CH₃ torsion in 5-methylfuran-2-carbaldehyde: the A–E splitting

The CH₃ group of 5-methylfuran-2-carbaldehyde (SMILES Cc1ccc(C=O)o1), with the dihedral O–C–C–O near 180°, turns about its C–C bond. In cm⁻¹, on 2π-periodic functions,

H = −5.45 d²/dφ² + V, V = 319(1 − cos 3φ)/2 − 10(1 − cos 6φ)/2.

V was fitted to MP2/def2-TZVP energies along a relaxed scan, and F = 5.45 comes from the reduced moment of inertia; the rounded numbers define H.

H mixes the waves exp(imφ) only within a class of m modulo 3. Let E_A and E_E be the lowest levels for m ≡ 0 and m ≡ 1, and bound δ = E_E − E_A. All claims are about this model, not about experiment.

Bounds, including derived ones, are rounded outwards (lower ones down, upper ones up). Widths, ratios and the difference of two Ritz values come from the printed numbers.

With c = cos 3φ, V = 149.5 − 159.5c + 10c² ≥ 0. The positive function exp(bc) has local energy Hψ/ψ = V + 49.05(bc − b²(1 − c²)). At b = 1.1 that is 90.1495 − 105.545c + 69.3505c², least at c = 0.761, so by Barta's inequality both levels are at least 49.99.

In plane waves the diagonal is 5.45m² + 154.5, and m is coupled to m ± 3 by −79.75 and to m ± 6 by 2.5. For E_E keep the 3 waves m = −2, 1, 4, whose diagonal entries are 176.3, 159.95, 241.7. The lowest eigenvector of this block is about (0.549, 0.763, 0.341), and gives E_E ≤ 67.0.

Since V ≥ 0 and E_E ≤ 67, on the omitted waves H − E_E is at least the diagonal matrix 5.45m² − 67, which is 69.25 at m = −5, 200.05 at m = 7, 281.8 at m = −8 and 478 at m = 10, and larger beyond. Eliminating them (a Schur complement) therefore takes at most Σₘ H_am H_mb/(5.45m² − 67) from the block, as a matrix in a and b. The corners lose 79.75²/69.25 + 2.5²/281.8 = 91.864 at m = −2 and 79.75²/200.05 + 2.5²/478 = 31.805 at m = 4; the off-diagonal entries beside them lose −2.88 and −0.997, and the diagonal loses 0.121 at m = 1. With 26.5 subtracted from its diagonal, the lowered block has the positive pivots 57.94, 31.33, 1.7. So E_E ≥ 26.5.

Keeping more waves of least |m| in each class gives:

waves | E_A | E_E | δ | width/final δ | time
1 | ≤ 154.5 | ≤ 160.0 | no bound | – | 2 ms
3 | [45.4, 64.6] | [26.5, 67.0] | [−39, 22] | 1700 | 8 ms
5 | [56.23, 56.62] | [56.10, 56.90] | [−0.6, 0.7] | 37 | 20 ms
7 | [56.3492, 56.3519] | [56.3834, 56.3916] | [0.031, 0.043] | 0.34 | 20 ms
9 | [56.3497041, 56.3497082] | [56.385096, 56.385119] | [0.035387, 0.035415] | 0.00079 | 40 ms
11 | [56.34970466, 56.34970467] | [56.38509955, 56.38509957] | [0.03539488, 0.03539491] | 8.5×10⁻⁷ | 60 ms

With 1 wave the omitted floor, 49.05 at |m| = 3, is not above the rounded upper bound 154.5, so E_A has no Schur bound. Barta's bound misses E_A by 6.4, or 180 times δ, and the Schur bound overtakes it with 5 waves. The two levels' brackets separate with 7 waves. The difference of two Ritz values is no bound: with 5 waves it is 0.28. For 5-methylfuran-2-carbaldehyde the splitting is 1.0611 to 1.0612 GHz, 0.00649 of the free rotor's value 5.45 cm⁻¹.

Changing one thing at a time:

change | waves | E_A | δ | lower end/0.03539488
CD₃ (F = 2.81) | 13 | [40.962, 40.963] | [0.0006063, 0.0006064] | 0.0171
CT₃ (F = 1.94) | 15 | [34.197, 34.198] | [3.285×10⁻⁵, 3.287×10⁻⁵] | 0.000928
cos 6φ term dropped | 11 | [59.277, 59.278] | [0.0322594, 0.0322599] | 0.911
coefficient 319 lowered to 270 | 9 | [51.131, 51.132] | [0.06993, 0.06994] | 1.98
coefficient 319 raised to 370 | 11 | [61.340, 61.341] | [0.01817, 0.01818] | 0.513

Without the term in cos 6φ H is Mathieu's operator with q = 319/49.05 ≈ 6.50357. The deep-well formula 294.3·√(2/π)·q^(3/4)·exp(−4√q) gives 0.03552, which is 1.10 times the certified 0.0322594.

Gaps and ratios use the printed bounds unless stated. Intermediate decimals and uncertified values are each rounded from full precision. The final splitting is the row with 11 waves.